Cutting a C₁₈H₁₄ dication with three hexagons into fragments: lower bounds in the Hubbard model

The neutral parent is C₁₈H₁₄, with the SMILES C=Cc1cccc2cc(-c3ccccc3)ccc12. Its 18 carbons, numbered in that order, have one π orbital each, and the 20 bonds are 1–2–…–15, 16–17–18, 3–18, 7–18, 9–16 and 10–15. The Hamiltonian is H = −t Σ hᵢⱼ + U Σ nᵢ↑nᵢ↓, where hᵢⱼ = Σσ (c†ᵢσ cⱼσ + h.c.) hops along a bond. Here t = 1 and U = 4, so energies are in units of t.

We bound E₀, the lowest energy of this finite lattice model with 16 π electrons, using interacting pieces of at most six atoms.

Bounds are rounded outwards (lower ones down, upper ones up), unless marked “about”. Gaps and percentages come from the printed numbers.

From above, the best determinant found, with Sᶻ = 1, gives −10.952 and a matrix-product state of bond dimension 200 gives E₀ ≤ −13.521, with a hopping energy of −19.6. For a lower bound, put xᵢ = nᵢ − 1 and qᵢ = xᵢ²/2. Since Σxᵢ = −2, the on-site terms equal 4Σqᵢ − 4, and any multiple μ(Σxᵢ + 2) can be subtracted. If H is cut into pieces, E₀ is at least the sum of their lowest eigenvalues, each taken over all electron numbers N and spins S (Anderson's bound).

Start with the bonds. Each term is shared equally among those of the 20 pieces that contain it. Here μ = −2.4, which leaves a constant of 0.8. Like pieces share a row.

piece | how many | N, S | energy ≥
−h₁₂ + 4q₁ + 2q₂ + 2.4x₁ + 1.2x₂ | 1 | 1, 1/2 | −1.305
−h₂₃ + 2q₂ + (4/3)q₃ + 1.2x₂ + 0.8x₃ | 9 | 2, 0 | −1.350
−h₃,₁₈ + (4/3)(q₃ + q₁₈) + 0.8(x₃ + x₁₈) | 3 | 2, 0 | −1.442
−h₄₅ + 2(q₄ + q₅) + 1.2(x₄ + x₅) | 7 | 2, 0 | −1.237

So E₀ ≥ 0.8 − 1.305 − 9×1.350 − 3×1.442 − 7×1.237 = −25.640. The pieces' ground states disagree: ⟨q₂⟩ is 0.158 in {2, 3} but 0.225 in {1, 2} (the symmetry-averaged trial state has 0.123). Moving a little of a term to the piece where it contributes the higher energy raises the sum.

The next table tunes the shares, then adds a free-electron piece that spans the whole graph (its minimum is −Σ|one-electron levels|), and then lets overlapping pieces trade terms Sᵢ·Sⱼ, xᵢxⱼ and longer hops that cancel in the sum. Each entry has its own tuned μ. A piece that lies inside a larger one is dropped. A linking piece is a bond that those rings miss, with its neighbours if that makes at most six.

pieces | how many | atoms in each | equal | tuned | free piece | trades | gap/hopping energy | seconds
bonds | 20 | 2 | −25.56 | −25.30 | −20.24 | −20.24 | 34% | 4.3
stars (an atom and its neighbours) | 17 | 3–4 | −17.53 | −16.37 | −16.37 | −16.08 | 13% | 7.9
connected triples | 27 | 3 | −19.08 | −18.21 | −17.59 | −16.87 | 17% | 14
hexagons with linking pieces | 5 | 5–6 | −15.64 | −15.01 | −15.00 | −14.73 | 6.2% | 27
connected sets of four | 42 | 4 | −18.58 | −15.92 | −15.92 | −15.63 | 11% | 55
bonds with all their neighbours | 19 | 4–6 | −17.36 | −15.55 | −15.55 | −15.17 | 8.4% | 60

For the hexagons with linking pieces, the three steps remove 30%, 0.5% and 13% of the equal shares' gap. Without the free piece, the tuned bonds do worse than simply dropping U, which gives about −23.55.

Here is a whole certificate on the hexagons with linking pieces, with the shares from the column “tuned” rounded. Here μ = −1.3, which leaves a constant of −1.4. A piece's slack is its mean in the trial state less its bound.

piece | copies | N, S | energy ≥ | slack
−(h₁₂ + h₂₃) − 0.5(h₃₄ + h₃,₁₈) + 4(q₁ + q₂) + 2.7q₃ + 0.7(q₄ + q₁₈) + 1.3(x₁ + x₂) + 0.7x₃ + 0.1x₄ + 0.2x₁₈ | 1 | 4, 0 | −2.028 | 0.225
−0.5(h₃₄ + h₃,₁₈) − (h₄₅ + h₅₆ + h₆₇) − 0.4h₇,₁₈ + 1.3q₃ + 3.3q₄ + 4(q₅ + q₆) + 1.8q₇ + 1.1q₁₈ + 0.6x₃ + 1.2x₄ + 1.3(x₅ + x₆) + 0.7x₇ + 0.4x₁₈ | 1 | 6, 0 | −3.124 | 0.399
−(h₇₈ + h₁₆,₁₇ + h₁₇,₁₈) − 0.6(h₇,₁₈ + h₈₉ + h₉,₁₆) + 2.2(q₇ + q₁₈) + 3.7q₈ + 1.3q₉ + 3.5q₁₆ + 4q₁₇ + 0.6x₇ + 1.2(x₈ + x₁₆) + 0.5x₉ + 1.3x₁₇ + 0.7x₁₈ | 1 | 5, 1/2 | −3.389 | 0.510
−0.4(h₈₉ + h₉,₁₆) − h₉,₁₀ − 0.3(h₁₀,₁₁ + h₁₀,₁₅) + 0.3q₈ + 2.7(q₉ + q₁₀) + 0.4(q₁₁ + q₁₅) + 0.5q₁₆ + 0.1(x₈ + x₁₁ + x₁₅ + x₁₆) + 0.8(x₉ + x₁₀) | 1 | 5, 1/2 | −1.623 | 0.314
−0.7(h₁₀,₁₁ + h₁₀,₁₅) − (h₁₁,₁₂ + h₁₂,₁₃ + h₁₃,₁₄ + h₁₄,₁₅) + 1.3q₁₀ + 3.6(q₁₁ + q₁₅) + 4(q₁₂ + q₁₃ + q₁₄) + 0.5x₁₀ + 1.2(x₁₁ + x₁₅) + 1.3(x₁₂ + x₁₃ + x₁₄) | 1 | 6, 0 | −3.499 | 0.094

So E₀ ≥ −1.4 − 2.028 − 3.124 − 3.389 − 1.623 − 3.499 = −15.063. The slacks add up to 1.542, which is this certificate's gap, and 33% of that lies in the piece on {7, 8, 9, 16, 17, 18}. The best entry in the table of all the cuts gives −14.73 ≤ E₀ ≤ −13.521.